N-representability conditions along a potential curve: starting from the π and unpaired electrons of triplet acrylamide with its C2–C3 bond stretched to 1.65 Å

We compare three geometries.
A. Triplet acrylamide (C₃H₅NO, SMILES C=CC(N)=O, with its heavy atoms numbered from the left), with its C2–C3 bond stretched from 1.45 to 1.65 Å. Its heavy atoms lie in the xy plane. Bond lengths in Å: C3–O 1.22.
B. Triplet acrylamide, with its C2–C3 bond stretched from 1.45 to 1.90 Å. Its heavy atoms lie in the xy plane. Bond lengths in Å: C3–O 1.22.
C. Triplet acrylamide, with its C2–C3 bond stretched from 1.45 to 2.25 Å. Its heavy atoms lie in the xy plane. Bond lengths in Å: C3–O 1.22.

We keep 6 electrons in 5 atom-centred combinations of ROHF/6-31G orbitals of the triplet, and freeze the other 32. They are 1 = p(C1), 2 = pz(C2), 3 = pz(C3), 4 = pz(N), 5 = pz(O).

H = Σ h_pq E_pq + ½ Σ (pq|rs)(E_pq E_rs − δ_qr E_ps), where E_pq = a_p†a_q + b_p†b_q, and a and b annihilate up and down electrons. Our bounds are for this finite model, defined by these rounded integrals, with h_pq = h_qp, (pq|rs) = (qp|rs) = (rs|pq) and all others zero. All energies are in millihartree. H leaves out the nuclear repulsion and the frozen electrons' energy, which change with the geometry, so only the gaps can be compared between geometries. Each integral is given at A/B/C.
h11 = −1372/−1339/−1315, h22 = −1513/−1446/−1361, h33 = −1891/−1854/−1816, h44 = −1925/−1903/−1882, h55 = −1877/−1873/−1878, h23 = −70/−42/−20, h24 = 2/2/2, h25 = 7/7/5, h34 = −118/−117/−116, h35 = −150/−149/−149, h45 = 2/2/1
(11|11) = 525/509/473, (11|22) = 304/302/297, (11|33) = 202/197/200, (11|44) = 181/171/164, (11|55) = 146/145/152, (22|22) = 554/549/548, (22|33) = 282/253/220, (22|44) = 194/180/164, (22|55) = 195/181/163, (33|33) = 657/652/650, (33|44) = 333/332/332, (33|55) = 367/366/366, (44|44) = 677/679/681, (44|55) = 221/221/221, (55|55) = 805/808/811
(12|12) = 1/1/1, (13|13) = 2/3/5, (14|14) = 0/0/1, (15|15) = 0/0/1, (23|23) = 3/2/1, (34|34) = 4/4/4, (35|35) = 5/5/5, (45|45) = 1/1/1
(11|23) = −1/−1/−1, (11|24) = 1/1/1, (11|34) = 0/0/−1, (11|35) = −3/−2/−2, (22|23) = −4/−4/−3, (22|24) = 2/1/1, (22|25) = 5/4/2, (22|34) = −3/−2/−2, (22|35) = −3/−2/−2, (33|23) = −11/−10/−8, (33|24) = 1/1/0, (33|25) = 1/1/0, (33|34) = −9/−9/−9, (33|35) = −6/−6/−5, (33|45) = 2/2/1, (44|23) = −4/−4/−3, (44|24) = 4/2/1, (44|34) = −6/−7/−7, (44|35) = −5/−5/−5, (44|45) = 9/10/10, (55|23) = −6/−5/−4, (55|25) = 5/3/1, (55|34) = −7/−7/−7, (55|35) = −13/−13/−14, (55|45) = 8/8/8
(34|45) = −1/−1/−1, (35|45) = −1/−1/−1

We want one set of conditions that bounds the energy E of the lowest triplet well at all three geometries. Which are needed where? The variational 2-RDM (two-electron reduced density matrix) lower bound, or bootstrap, is a semidefinite program. Its unknowns are the one- and two-body moments (expectation values), and it minimizes ⟨H⟩ under conditions that the true state meets. The moments that it finds, the minimizer, need not be those of any state. They can be taken real, and averaged over spin rotations and the changes of orbitals' signs that leave H unchanged. For an open shell, averaging over rotations makes the program smaller but the bound weaker. We start with the sum rules ⟨N⟩ = 6, ⟨E_pq N⟩ = 6⟨E_pq⟩ and ⟨S²⟩ = 2, and with ⟨O†O⟩ ≥ 0 for every O that removes two electrons (the P condition), adds two (Q) or moves one (G). At each step we try further conditions, going on to larger ones, up to a limit, if none gains much. We shortlist them by their results, and from that list keep the cheapest that lowers the largest gap at least half as much as the best.

For orbital 1, say, α1 = a1†a1, β1 = b1†b1, α1′ = 1 − α1, n1 = E11, m1 = 2 − n1, q1 = n1 − 1, S1 is its spin, and s1 projects on single occupation. Numbers are computed in floating point unless they are called proved. Proved bounds are rounded outwards. Unproved energies and gains can be off by 1 in their last digit, as we round them so that they add up. Working uses the printed numbers, an expectation value given without working uses the unrounded moments, and a 0 may be a small number rounded.

The upper bounds come from trial states. Their main configurations are given as the number of electrons in each orbital, with their weights rounded down.
At A, the lowest triplet eigenvector is at −6836.698, with 11121 42.8%, 11022 29.9%, 11112 12.2%, 11211 7.0%, 11220 2.6%, 10122 2.2%.
At B, the lowest triplet eigenvector is at −6738.701, with 11121 43.1%, 11022 31.3%, 11112 13.1%, 11211 7.2%, 11220 2.6%, 10122 1.0%.
At C, the lowest triplet eigenvector is at −6647.339, with 11121 42.2%, 11022 33.7%, 11112 13.7%, 11211 6.9%, 11220 2.3%, 10122 0.35%.

Step 1. P, Q and G leave gaps of 1.281, 0.558 and 0.264.

We look at A. We show a few of the moments, rounded, in units of 10⁻⁴. We mostly pick ones that differ a lot from the trial state's, or that a test below depends on.
moment | meaning | trial state | minimizer
q2m4 | excess electrons in pz(C2) times holes in pz(N) | −3 | 16
S1·S3 | spin correlation of p(C1) and pz(C3) | −32 | 9
S1·S5 | spin correlation of p(C1) and pz(O) | 153 | 365
S2·S3 | spin correlation of pz(C2) and pz(C3) | −381 | −661
E24 | an electron from pz(N) to pz(C2) | −380 | −453
E32 | an electron from pz(C2) to pz(C3) | 2231 | 2383
E34E23 | electrons from pz(N) to pz(C3) and from pz(C3) to pz(C2) | 1277 | 1420
Against the trial state, the minimizer changes the terms of H that move no electrons by −0.56. Among the others, it saves most on moving an electron from pz(C2) to pz(C3) (−2.83).

To find the numbered tests, we scan thousands of simple inequalities at the minimizer, and pick a few that it breaks, favouring short ones with a large estimated gain.

(1) X = α2 + α3 + α5 − α4′ − 1 takes integer values, so X(X − 1) ≥ 0.
⟨½X(X − 1)⟩ = ⟨1 − α2 − α3 + 2 α4′ − α5 + α2α3 − α2α4′ + α2α5 − α3α4′ + α3α5 − α4′α5⟩ = 10000 − 4850 − 4088 + 2(1038) − 7099 + 1688 − 520 + 3538 − 1026 + 1245 − 1033 = −69, which is impossible. The trial state gives 0.1.

Erdahl's T1 condition is ⟨O†O + OO†⟩ ≥ 0 for any sum O of products of three annihilators. The three-body terms cancel.
(2) This tests the amplitude for moving an electron from pz(N) to pz(C2) with the T1 operators u = a3a4a5 and v = a2a3a5, writing (u,v) for ⟨u†v + vu†⟩.
(u,u) = ⟨α3α4α5 + α3′α4′α5′⟩ = ⟨α4′ − α3α4′ + α3α5 − α4′α5⟩ = 1038 − 1026 + 1245 − 1033 = 224
(v,v) = ⟨α2α3α5 + α2′α3′α5′⟩ = ⟨1 − α2 − α3 − α5 + α2α3 + α2α5 + α3α5⟩ = 10000 − 4850 − 4088 − 7099 + 1688 + 3538 + 1245 = 434
(u,v) = ⟨a2†a4 − a2†a4α3 − a2†a4α5⟩ = −226 − (−384) − (−180) = 338
For O = 3u − 2v, (O,O) = 9(224) + 4(434) − 12(338) = −304, which is impossible. The trial state gives 55. Mixing in 304/359 ≈ 85% of the trial state would repair it, so alone it can close at most that much of the gap.

We look at B. The unit is now 10⁻⁵.
moment | meaning | trial state | minimizer
q1 | excess electrons in p(C1) | 0 | 31
q1m4 | excess electrons in p(C1) times holes in pz(N) | 0 | 108
S1·S5 | spin correlation of p(C1) and pz(O) | 325 | 1829
S2·S3 | spin correlation of pz(C2) and pz(C3) | −1412 | −3369
E32 | an electron from pz(C2) to pz(C3) | 14237 | 15180
Against the trial state, the minimizer changes the terms of H that move no electrons by −0.21. Among the others, it saves most on moving an electron from pz(C2) to pz(C3) (−1.20).

(3) X = α1 + β1 − α4′ takes integer values, so X(X − 1) ≥ 0.
⟨½X(X − 1)⟩ = ⟨α4′ + α1β1 − α1α4′ − β1α4′⟩ = 10774 + 31 − 5590 − 5238 = −23, which is impossible. The trial state gives 0.

We look at C. The unit is now 10⁻⁴.
moment | meaning | trial state | minimizer
q1q3 | excess electrons in p(C1) times excess electrons in pz(C3) | 0 | 14
S1·S3 | spin correlation of p(C1) and pz(C3) | 44 | 178
S2·S3 | spin correlation of pz(C2) and pz(C3) | −25 | −77
E32 | an electron from pz(C2) to pz(C3) | 768 | 800
E34 | an electron from pz(N) to pz(C3) | 5078 | 5079
Against the trial state, the minimizer changes the terms of H that move no electrons by −0.234. Among the others, it saves most on moving an electron from pz(C2) to pz(C3) (−0.244).

(4) An orbital that is empty or doubly occupied acts as a spin ½ (Anderson's pseudospin), which adding a pair flips. W = ¼[(n1 − 1)(n3 − 1) − (E13² + E31²)] is a product of the pseudospins of p(C1) and pz(C3). It is ¼ or −¾ if neither is singly occupied, and otherwise 0. So W ≤ ¼(1 − s1).
⟨¼(1 − s1) − W⟩ = ⟨¼ − ¼ s1 − ¼ q1q3 + ½ E31²⟩ = 2500 − ¼(9997) − ¼(14) + ½(0) = −2.75, which is impossible. The trial state gives 0.

T2 is like T1, but for products of a creator followed by two annihilators. Braces limit O to some orbitals. Three sets in braces give the orbitals for each of O's three factors. Doublet or quartet limits O to that spin.
A condition's cost is its number of Lagrange multipliers: one for an equation or inequality, and r(r + 1)/2 for each spin block with r rows, which makes 1000 for P, Q and G. Its gain is the rise in the bound when we add it and solve again.
To search for good orbitals for a type of condition, we estimate the gains of many choices at one geometry, solve with up to three of the most promising, and list the best at that geometry. Other candidates may just take the orbitals of a numbered test. In all we solve with 20 conditions, and list 11.
condition | cost | gain at A | gain at B | gain at C | largest gap
(2) alone | 1 | 0.242 | 0.000 | 0.000 | 1.039
(3) alone | 1 | 0.003 | 0.003 | 0.001 | 1.278
(4) alone | 1 | 0.004 | 0.010 | 0.010 | 1.277
(1) for every choice of orbitals | 5 | 0.263 | 0.061 | 0.014 | 1.018
T2 on {2,3,4}†{1}{1} | 6 | 0.065 | 0.042 | 0.023 | 1.216
T1 on {2}{5}{3,4} | 13 | 0.183 | 0.028 | 0.003 | 1.098
(3) for every choice of orbitals | 20 | 0.011 | 0.016 | 0.011 | 1.270
(4) for every choice of orbitals | 20 | 0.004 | 0.010 | 0.011 | 1.277
T2 on {1,3} | 39 | 0.008 | 0.015 | 0.010 | 1.273
quartet T2 on {2,3,5} | 45 | 0.080 | 0.017 | 0.000 | 1.201
T1 on {3,5}{3,5}{2,4,5} | 58 | 0.476 | 0.196 | 0.089 | 0.805
We keep (2) alone, and the gaps become 1.039, 0.558 and 0.264.

Step 2. The largest gap is at A.
moment | meaning | trial state | minimizer
q1q3 | excess electrons in p(C1) times excess electrons in pz(C3) | 0 | 15
S1·S5 | spin correlation of p(C1) and pz(O) | 153 | 292
S2·S3 | spin correlation of pz(C2) and pz(C3) | −381 | −620
E32 | an electron from pz(C2) to pz(C3) | 2231 | 2361
E32q1 | an electron from pz(C2) to pz(C3), times excess electrons in p(C1) | 0 | −14

(5) This tests the amplitude for moving an electron from pz(C2) to pz(C3) with the T2 operators u = b3†a1b1 and v = b2†a1b1.
(u,u) = ⟨α1β1β3′ + α1′β1′β3⟩ = ⟨β3 + α1β1 − α1β3 − β1β3⟩ = 4083 + 4 − 2039 − 2053 = −5, which is already impossible
(v,v) = ⟨α1β1β2′ + α1′β1′β2⟩ = ⟨β2 + α1β1 − α1β2 − β1β2⟩ = 4846 + 4 − 1645 − 3204 = 1
(u,v) = ⟨b3†b2 − b3†b2α1 − b3†b2β1⟩ = 1181 − 509 − 665 = 7
For O = 2u − v, (O,O) = 4(−5) + 1 − 4(7) = −47, which is impossible. The trial state gives 0.

(6) W = ¼[(n1 − 1)(n3 − 1) + (E13² + E31²)] is a product of the pseudospins of p(C1) and pz(C3). It is ¼ or −¾ if neither is singly occupied, and otherwise 0. So W ≤ ¼(1 − s1).
⟨¼(1 − s1) − W⟩ = ⟨¼ − ¼ s1 − ¼ q1q3 − ½ E31²⟩ = 2500 − ¼(9996) − ¼(15) − ½(0) = −2.75, which is impossible. The trial state gives 0.

We can ask that a few orbitals have a positive reduced density matrix, with only the electron numbers and spins that the other orbitals can complete. Its higher moments are new unknowns, shared with any other condition on those orbitals.
We solve with 14 conditions, and list 9.
condition | cost | gain at A | gain at B | gain at C | largest gap
(6) alone | 1 | 0.019 | 0.009 | 0.010 | 1.020
(5) alone | 1 | 0.043 | 0.024 | 0.021 | 0.996
T2 on {2,3}†{1}{1} | 3 | 0.056 | 0.034 | 0.021 | 0.983
(6) for every choice of orbitals | 20 | 0.019 | 0.009 | 0.011 | 1.020
T2 on {1,3} | 39 | 0.030 | 0.015 | 0.010 | 1.009
quartet T1 | 55 | 0.100 | 0.118 | 0.024 | 0.939
T1 on {3,5}{3,5}{2,4,5} | 58 | 0.234 | 0.196 | 0.089 | 0.805
density matrix of {1,2,3} | 76 | 0.140 | 0.082 | 0.049 | 0.899
density matrix of {2,3,5} | 76 | 0.264 | 0.129 | 0.035 | 0.775
We keep T1 on {3,5}{3,5}{2,4,5}, and the gaps become 0.805, 0.362 and 0.175.

Step 3. The largest gap is at A.
moment | meaning | trial state | minimizer
S1·S5 | spin correlation of p(C1) and pz(O) | 153 | 295
S2·S3 | spin correlation of pz(C2) and pz(C3) | −381 | −587
E32 | an electron from pz(C2) to pz(C3) | 2231 | 2330
E52q1 | an electron from pz(C2) to pz(O), times excess electrons in p(C1) | 0 | 16
E53q1 | an electron from pz(C3) to pz(O), times excess electrons in p(C1) | 0 | −16

(7) This tests the amplitude for moving an electron from pz(C2) to pz(O) with the T2 operators u = b2†a1b1, v = b3†a1b1 and w = b5†a1b1.
(u,u) = ⟨α1β1β2′ + α1′β1′β2⟩ = ⟨β2 + α1β1 − α1β2 − β1β2⟩ = 0
(v,v) = ⟨α1β1β3′ + α1′β1′β3⟩ = ⟨β3 + α1β1 − α1β3 − β1β3⟩ = −3, which is already impossible
(w,w) = ⟨α1β1β5′ + α1′β1′β5⟩ = ⟨β5 + α1β1 − α1β5 − β1β5⟩ = 6
(u,v) = ⟨b3†b2 − b3†b2α1 − b3†b2β1⟩ = 2
(u,w) = ⟨b5†b2 − b5†b2α1 − b5†b2β1⟩ = −8
(v,w) = ⟨b5†b3 − b5†b3α1 − b5†b3β1⟩ = 8
For O = u − v + w, (O,O) = 0 + (−3) + 6 − 2(2) + 2(−8) − 2(8) = −33, which is impossible. The trial state gives 0.

(8) This tests the amplitude for moving an electron from pz(C2) to pz(O) with the T1 operators u = a1b1a5, v = a1b1a2 and w = a1b1a4.
(u,u) = ⟨α1β1α5 + α1′β1′α5′⟩ = ⟨1 − α1 − β1 − α5 + α1β1 + α1α5 + β1α5⟩ = −4, which is already impossible
(v,v) = ⟨α1β1α2 + α1′β1′α2′⟩ = ⟨1 − α1 − β1 − α2 + α1β1 + α1α2 + β1α2⟩ = 2
(w,w) = ⟨α1β1α4 + α1′β1′α4′⟩ = ⟨α4′ + α1β1 − α1α4′ − β1α4′⟩ = 1
(u,v) = ⟨−a5†a2 + a5†a2α1 + a5†a2β1⟩ = 8
(u,w) = ⟨−a5†a4 + a5†a4α1 + a5†a4β1⟩ = 2
(v,w) = ⟨−a2†a4 + a2†a4α1 + a2†a4β1⟩ = −3
For O = 4u − 3v − 2w, (O,O) = 16(−4) + 9(2) + 4(1) − 24(8) − 16(2) + 12(−3) = −302, which is impossible. The trial state gives 0.

T2′ extends T2 by letting each of its two squares add its own single annihilators, on any of the same orbitals, to O.
We solve with 23 conditions, and list 11. From a long list like this one we also drop some at random, but never the best of all at that geometry.
condition | cost | gain at A | gain at B | gain at C | largest gap
(8) alone | 1 | 0.031 | 0.008 | 0.005 | 0.774
(7) alone | 1 | 0.026 | 0.007 | 0.011 | 0.779
(7) with any coefficients | 6 | 0.047 | 0.019 | 0.016 | 0.758
quartet T1 on {2,3,4,5} | 10 | 0.076 | 0.032 | 0.005 | 0.729
T1 on {3,4,5} | 37 | 0.035 | 0.030 | 0.018 | 0.770
T1 on {2,3,5} | 37 | 0.056 | 0.013 | 0.007 | 0.749
T2 on {1,3} | 39 | 0.010 | 0.007 | 0.008 | 0.795
T1 on {1}{3,4,5}{3,4,5} | 51 | 0.056 | 0.056 | 0.056 | 0.749
T2′ on {1,3} | 81 | 0.010 | 0.007 | 0.008 | 0.795
T1 on {2,3,5}{2,3,5}{3,4,5} | 163 | 0.490 | 0.228 | 0.099 | 0.315
quartet T2 on {2,3,4}†{2,3,5}{3,4,5} | 171 | 0.237 | 0.090 | 0.025 | 0.568
We keep T1 on {2,3,5}{2,3,5}{3,4,5}, and the gaps become 0.315, 0.134 and 0.076.

Step 4. The largest gap is at A. The unit is now 10⁻⁵.
moment | meaning | trial state | minimizer
S1·S3 | spin correlation of p(C1) and pz(C3) | −316 | 495
S2·S3 | spin correlation of pz(C2) and pz(C3) | −3806 | −4777
E32 | an electron from pz(C2) to pz(C3) | 22307 | 22758
E52q1 | an electron from pz(C2) to pz(O), times excess electrons in p(C1) | 0 | 36
E53q1 | an electron from pz(C3) to pz(O), times excess electrons in p(C1) | 0 | −23

(9) This tests the amplitude for moving an electron from pz(C3) to pz(O) with the T2 operators u = b3†a1b1 and v = b5†a1b1.
(u,u) = ⟨α1β1β3′ + α1′β1′β3⟩ = ⟨β3 + α1β1 − α1β3 − β1β3⟩ = 40713 + 10 − 20198 − 20528 = −3, which is already impossible
(v,v) = ⟨α1β1β5′ + α1′β1′β5⟩ = ⟨β5 + α1β1 − α1β5 − β1β5⟩ = 71205 + 10 − 35024 − 36183 = 8
(u,v) = ⟨b5†b3 − b5†b3α1 − b5†b3β1⟩ = 38349 − 19543 − 18794 = 12
For O = 2u − v, (O,O) = 4(−3) + 8 − 4(12) = −52, which is impossible. The trial state gives 0.

(10) This tests the amplitude for moving an electron from pz(C2) to pz(O) with the T1 operators u = a1b1a2 and v = a1b1a5.
(u,u) = ⟨α1β1α2 + α1′β1′α2′⟩ = ⟨1 − α1 − β1 − α2 + α1β1 + α1α2 + β1α2⟩ = 0
(v,v) = ⟨α1β1α5 + α1′β1′α5′⟩ = ⟨1 − α1 − β1 − α5 + α1β1 + α1α5 + β1α5⟩ = 2
(u,v) = ⟨−a5†a2 + a5†a2α1 + a5†a2β1⟩ = 18
For O = u − v, (O,O) = 0 + 2 − 2(18) = −34, which is impossible. The trial state gives 0.

We solve with 12 conditions, and list 8.
condition | cost | gain at A | gain at B | gain at C | largest gap
(9) alone | 1 | 0.002 | 0.004 | 0.001 | 0.313
T1 on {1}{1}{2,5} | 3 | 0.004 | 0.007 | 0.005 | 0.311
(9) with any coefficients | 3 | 0.002 | 0.004 | 0.001 | 0.313
T2 on {2,3,4,5}†{1}{1} | 10 | 0.004 | 0.008 | 0.006 | 0.311
T2 on {1,3} | 39 | 0.000 | 0.001 | 0.000 | 0.315
quartet T1 | 55 | 0.000 | 0.000 | 0.000 | 0.315
density matrix of {2,3,5} | 76 | 0.070 | 0.023 | 0.007 | 0.245
T1 on {3,5}{2,3,4}{2,4,5} | 181 | 0.113 | 0.035 | 0.018 | 0.202
We keep the density matrix of {2,3,5}, and the gaps become 0.245, 0.111 and 0.069.

Step 5. The largest gap is at A.
moment | meaning | trial state | minimizer
q1q2 | excess electrons in p(C1) times excess electrons in pz(C2) | 0 | −23
S1·S3 | spin correlation of p(C1) and pz(C3) | −316 | 703
S2·S3 | spin correlation of pz(C2) and pz(C3) | −3806 | −4466
E32 | an electron from pz(C2) to pz(C3) | 22307 | 22605
E32q1 | an electron from pz(C2) to pz(C3), times excess electrons in p(C1) | 0 | −37

(11) This tests the amplitude for moving an electron from pz(C2) to pz(C3) with the T1 operators u = a1b1a2 and v = a1b1a3.
(u,u) = ⟨α1β1α2 + α1′β1′α2′⟩ = ⟨1 − α1 − β1 − α2 + α1β1 + α1α2 + β1α2⟩ = −2, which is already impossible
(v,v) = ⟨α1β1α3 + α1′β1′α3′⟩ = ⟨1 − α1 − β1 − α3 + α1β1 + α1α3 + β1α3⟩ = 21
(u,v) = ⟨−a3†a2 + a3†a2α1 + a3†a2β1⟩ = −19
For O = 2u + v, (O,O) = 4(−2) + 21 + 4(−19) = −63, which is impossible. The trial state gives 0.

(12) X = α2 + α3 + α5 − α1 − β1 − α4′ takes integer values, so X(X − 1) ≥ 0.
⟨½X(X − 1)⟩ = ⟨α1 + β1 + α4′ + α1β1 − α1α2 − β1α2 − α1α3 − β1α3 + α1α4′ + β1α4′ − α1α5 − β1α5 + α2α3 − α2α4′ + α2α5 − α3α4′ + α3α5 − α4′α5⟩ = −133, which is impossible. The trial state gives 0.6.

We solve with 23 conditions, and list 10.
condition | cost | gain at A | gain at B | gain at C | largest gap
(12) alone | 1 | 0.052 | 0.025 | 0.012 | 0.193
density matrix of {1,3} | 14 | 0.002 | 0.000 | 0.000 | 0.243
T1 on {1,2,3} | 37 | 0.006 | 0.002 | 0.003 | 0.239
T2 on {1,3} | 39 | 0.001 | 0.000 | 0.000 | 0.244
quartet T2 on {1,3,4} | 45 | 0.000 | 0.002 | 0.001 | 0.245
quartet T1 | 55 | 0.000 | 0.000 | 0.000 | 0.245
T2 on {1}†{3,4,5}{2,3,4,5} | 141 | 0.052 | 0.034 | 0.031 | 0.193
T1 on {2,3,4,5} | 220 | 0.113 | 0.041 | 0.024 | 0.132
T2′ on {1}†{3,4,5}{2,3,4,5} | 346 | 0.052 | 0.034 | 0.031 | 0.193
density matrix of {2,3,4,5} | 361 | 0.211 | 0.084 | 0.041 | 0.034
We keep T1 on {2,3,4,5}, and the gaps become 0.132, 0.070 and 0.045.

The non-parallelity error, the largest gap less the smallest, has gone from 1.017 to 0.087. For comparison, P, Q and G would leave 0.112, 0.043 and 0.027 with all of T1 at a cost of 875, or 0.000, 0.000 and 0.000 with all of T2′ at a cost of 10455.

For the member of the multiplet with Sz = S, which S₊ annihilates, instead of the average over rotations, P, Q and G alone would cost 2795 and leave an energy gap of 0.000 at A, 0.000 at B and 0.000 at C.

For the conditions that we kept, the Lagrange multipliers write H as a constant plus terms with nonnegative expectation values (a sum-of-squares certificate, too long to print). Rounding them and the trial states, checking in exact arithmetic and rounding the result outwards proves −6836.830 ≤ E(A) ≤ −6836.697, −6738.771 ≤ E(B) ≤ −6738.700 and −6647.384 ≤ E(C) ≤ −6647.338.
Evaluating the certificate in the trial state shows where the remaining gap at A is, rounded so as to add up: 0.014 in Q, 0.058 in G, 0.009 in T1 on {2,3,5}{2,3,5}{3,4,5}, 0.004 in the density matrix of {2,3,5} and 0.047 in T1 on {2,3,4,5}. The other conditions have under 0.001 each.